4 to 14 fermions held together by anharmonic springs in one dimension

N identical fermions move in the one-dimensional continuum at zero total momentum, with H = Σpᵢ²/2m + Σv(rᵢⱼ) over all pairs and v(r) = r² + 0.1 r⁴. Units are ħ = m = 1. They have two spin states. Bound the bottom E of the spectrum when these hold 2 + 2, 4 + 4, 5 + 5 or 7 + 7 particles.

Bounds are rounded outwards (lower ones down, upper ones up), with each boson energy in the summary rounded up. Gaps come from the printed numbers.

Pairs. At zero total momentum H is the sum over pairs of ap² + v with a = 2/N (Hall–Post), so an even pair is above that operator's lowest even level, and an odd pair above its lowest odd one. Even pairs outnumber odd ones by at most Σ(column − row) over the Young diagram whose columns are the spin populations.
Stars. H is also half the sum, over each choice of a central particle, of the others moving independently around it in ap² + v with a = 1/(N − 1) (Lévy-Leblond). They must fill its levels by Pauli's rule. Let Fₙ be the sum of the lowest n, and F′ₙ the same for particles that must vanish at the centre, which see each odd level twice. A spin state with n particles then contributes [(N − n)Fₙ + nF′ₙ₋₁]/2.
Upper bounds come from determinants of oscillator orbitals, the lowest being exp(−r²/2s). With Q quanta, their internal kinetic energy is (Q + (1/2)(N − 1))/2s, and their potential energy is a sum of Talmi integrals Iₖ, the means of v in the densities r²ᵏ exp(−r²/2s). As v is convex in r², any tangent α + λr² lies below it, and that solvable problem bounds E from the same side (envelope theory).

N = 2 + 2. At a = 1/2 the even and odd levels are at least 0.740 and 2.282. The diagram gives 0, so at least 3 of the 6 pairs are odd, and E ≥ 3 × 0.740 + 3 × 2.282 ≥ 9.06. At a = 1/3 the lowest states are at or above 0.600, 1.841 and 3.159, so E ≥ 2 F₂ + 2 F′₁ = 2 × 2.441 + 2 × 1.841 ≥ 8.56. The determinant has Q = 2 and ⟨H⟩ = 1.75/s + (11/4)I₀ + (5/2)I₁ + (3/4)I₂. At s = 0.308, I₀, I₁, … ≈ 0.33646, 1.0663, 1.8720, so ⟨H⟩ ≈ 5.68 + 5.00 and E ≤ 10.68. The tangent at r = 0.876 has α ≈ −0.05889 and λ ≈ 1.153, so E ≥ 6α + 3.5√(8λ) ≥ 10.27.

N = 4 + 4. At a = 1/4 the even and odd levels are at least 0.517 and 1.583. The diagram gives −8, so at least 18 of the 28 pairs are odd, and E ≥ 10 × 0.517 + 18 × 1.583 ≥ 33.66. At a = 1/7 the lowest states are at or above 0.388, 1.182, 2.012, 2.874 and 3.765, so E ≥ 4 F₄ + 4 F′₃ = 4 × 6.456 + 4 × 5.238 ≥ 46.77. The determinant has Q = 12 and ⟨H⟩ = 7.75/s + ⟨V⟩. At s = 0.21, ⟨H⟩ ≈ 36.905 + 31.544 and E ≤ 68.45. The tangent at r = 1.01 has α ≈ −0.1041 and λ ≈ 1.204, so E ≥ 28α + 15.5√(16λ) ≥ 65.11.

N = 5 + 5. At a = 1/5 the even and odd levels are at least 0.461 and 1.409. The diagram gives −15, so at least 30 of the 45 pairs are odd, and E ≥ 15 × 0.461 + 30 × 1.409 ≥ 49.18. At a = 1/9 the lowest states are at or above 0.341, 1.038, 1.763, 2.514, 3.287 and 4.083, so E ≥ 5 F₅ + 5 F′₄ = 5 × 8.943 + 5 × 7.104 ≥ 80.23. The determinant has Q = 20 and ⟨H⟩ = 12.25/s + ⟨V⟩. At s = 0.185, ⟨H⟩ ≈ 66.22 + 55.85 and E ≤ 122.07. The tangent at r = 1.05 has α ≈ −0.12155 and λ ≈ 1.2205, so E ≥ 45α + 24.5√(20λ) ≥ 115.57.

N = 7 + 7. At a = 1/7 the even and odd levels are at least 0.388 and 1.182. The diagram gives −35, so at least 63 of the 91 pairs are odd, and E ≥ 28 × 0.388 + 63 × 1.182 ≥ 85.3. At a = 1/13 the lowest states are at or above 0.282, 0.858, 1.454, 2.069, 2.700, 3.347, 4.008 and 4.684, so E ≥ 7 F₇ + 7 F′₆ = 7 × 14.718 + 7 × 12.548 ≥ 190.8. The determinant has Q = 42 and ⟨H⟩ = 24.25/s + ⟨V⟩. At s = 0.153, ⟨H⟩ ≈ 158.5 + 131.8 and E ≤ 290.3. The tangent at r = 1.12 has α ≈ −0.1574 and λ ≈ 1.251, so E ≥ 91α + 48.5√(28λ) ≥ 272.7.

Summary. The first bound puts every pair in the even level. The gap is between the best lower bound and the upper one, relative to the trial state's kinetic energy.
N | no Pauli rule | parity | stars | envelope | upper bound | gap
2 + 2 | 4.44 | 9.06 | 8.56 | 10.27 | 10.68 | 7.2% (envelope)
4 + 4 | 14.47 | 33.66 | 46.77 | 65.11 | 68.45 | 9.1% (envelope)
5 + 5 | 20.74 | 49.18 | 80.23 | 115.57 | 122.07 | 9.8% (envelope)
7 + 7 | 35.3 | 85.3 | 190.8 | 272.7 | 290.3 | 11% (envelope)
Subtracting the energy of a Gaussian state of as many bosons proves that antisymmetry costs at least 10.27 − 4.45 = 5.82 for N = 4, 65.11 − 14.50 = 50.61 for N = 8, 115.57 − 20.76 = 94.81 for N = 10 and 272.7 − 35.4 = 237.3 for N = 14.